22 particles with the inverse-cube repulsion 1/r³ in a periodic 2D cell

22 identical classical particles lie in a periodic cell of area 22, which is a rhombus with cos γ = 1/4. They and their images interact by v(r) = 1/r³. Enclose e₀, the least value of the energy per particle e.

Bounds, including those on the frustration, are rounded outwards (lower ones down, upper ones up). Gaps come from the printed bounds.

The edges are 4.767, 4.767, and the wave exp(2πik·x) with indices (n₁ n₂) has k² = q/42.603, where q = 2n₁² + 2n₂² − n₁n₂. Take Ewald's split v = s + w with s = ∫ exp(−τr²) τ^(1/2) dτ/Γ(3/2) over τ > π, and let a hat denote the Fourier transform. Then e = b + ½ Σ s(r) + ½ Σ m ŵ(k). The first sum is over a particle's partners and images, averaged over particles, and the second over k ≠ 0, with m = |Σ exp(2πik·x)|²/484. The constant is b = [ŵ(0) − w(0)]/2 = 4.18879. Both sums are nonnegative, so e₀ ≥ 4.188.

A Bravais lattice fits if its reciprocal basis has integer indices with determinant ±22. The best found are:
basis | q | first three r (partners) | ½ Σ s | ½ Σ m ŵ | e, at most
(1 5) (4 −2) | 47, 48 | 1.05 (2), 1.061 (2), 1.115 (2) | 0.15804 | 0.10382 | 4.4507
(3 4) (4 −2) | 38, 48 | 0.944 (2), 1.061 (2), 1.37 (2) | 0.21965 | 0.13572 | 4.5442
(4 2) (3 −4) | 32, 62 | 0.867 (2), 1.206 (2), 1.263 (2) | 0.3222 | 0.1843 | 4.696
(2 4) (5 −1) | 32, 57 | 0.867 (2), 1.157 (2), 1.396 (2) | 0.3254 | 0.1861 | 4.701
None of 304 numerical descents beats the first.

Following Delsarte and Yudin, move a function g(x) = Σ g_k cos(2πk·x)/22 from the first sum to the second. Both stay nonnegative if g lies below s summed over images and g_k ≥ −ŵ(k), and the bound rises by [g₀ − g(0)]/2. Linear programs find g, and Taylor bounds on boxes prove the inequality. Gaps are relative to the 0.262 between b and the upper bound. Unused waves have g_k = 0, so their ½ Σ m ŵ is dropped, which is listed for the best trial on the same scale. The relaxed (dual) optimum can give an unused wave an impossible m ≤ −0.002, and the first with k² < 5.5 is named.
q up to | waves | lower bound | gap | dropped | violated | seconds
12 | 22 | 4.233 | 83% | 40% | m(3 1) = −0.18 | 0.2
27 | 42 | 4.319 | 50% | 40% | m(4 1) = −0.62 | 0.3
47 | 72 | 4.341 | 42% | 24% | m(6 1) = −0.025 | 0.2
95 | 158 | 4.4468 | 1.5% | under 0.1% | m(7 0) = −0.22 | 0.6 (second of two passes)
138 | 230 | 4.4489 | 0.69% | under 0.1% | m(9 2) = −0.14 | 2.2
212 | 348 | 4.4491 | 0.61% | under 0.1% | m(9 8) = −0.084 | 1.5
So 4.4491 ≤ e₀ ≤ 4.4507.

Some waves of the best certificate, with m averaged over those related by symmetry (uncertified; 0 means zero within the solvers' tolerance):
indices | number | q | k | ŵ | ŵ + g_k | m, relaxed | m, trial
(1 0) | 4 | 2 | 0.217 | 5.82 | 6.55 | 0 | 0
(1 1) | 2 | 3 | 0.265 | 4.77 | 5.42 | 0 | 0
(1 −1) | 2 | 5 | 0.343 | 3.41 | 3.92 | 0 | 0
(3 3) | 2 | 27 | 0.796 | 0.271 | 0.204 | 0 | 0
(4 1) | 4 | 30 | 0.839 | 0.202 | 0.131 | 0 | 0
(3 −2) | 4 | 32 | 0.867 | 0.166 | 0.0986 | 0 | 0
(4 0) | 4 | 32 | 0.867 | 0.166 | 0.0957 | 0 | 0
(4 2) | 4 | 32 | 0.867 | 0.166 | 0.0930 | 0 | 0
(4 −1) | 4 | 38 | 0.944 | 0.0945 | 0.0267 | 0 | 0
(4 3) | 4 | 38 | 0.944 | 0.0945 | 0.022 | 0 | 0
(3 −3) | 2 | 45 | 1.028 | 0.0497 | 0 | 0.075 | 0
(5 1) | 4 | 47 | 1.050 | 0.0415 | 0 | 0.26 | 0.50
(4 −2) | 4 | 48 | 1.061 | 0.0380 | 0 | 0.39 | 0.50
(4 4) | 2 | 48 | 1.061 | 0.0380 | 0 | 0.23 | 0
(5 2) | 4 | 48 | 1.061 | 0.0380 | 0 | 0.16 | 0
(5 0) | 4 | 50 | 1.083 | 0.0317 | 0 | 0.19 | 0
(5 3) | 4 | 53 | 1.115 | 0.0243 | 0 | 0.31 | 0.50
(5 −1) | 4 | 57 | 1.157 | 0.0171 | 0 | 0.031 | 0
(4 −3) | 4 | 62 | 1.206 | 0.0111 | 0 | 0.032 | 0
(5 4) | 4 | 62 | 1.206 | 0.0111 | 0.0040 | 0 | 0
Over all waves, and from unrounded values, the trial's ½ Σ (ŵ + g_k) m is under 1% of the gap, and its pairs' s − g is the rest.

The infinite triangular crystal has e = 4.44637. This cell provably frustrates it, by between 0.0027 and 0.0044 per particle.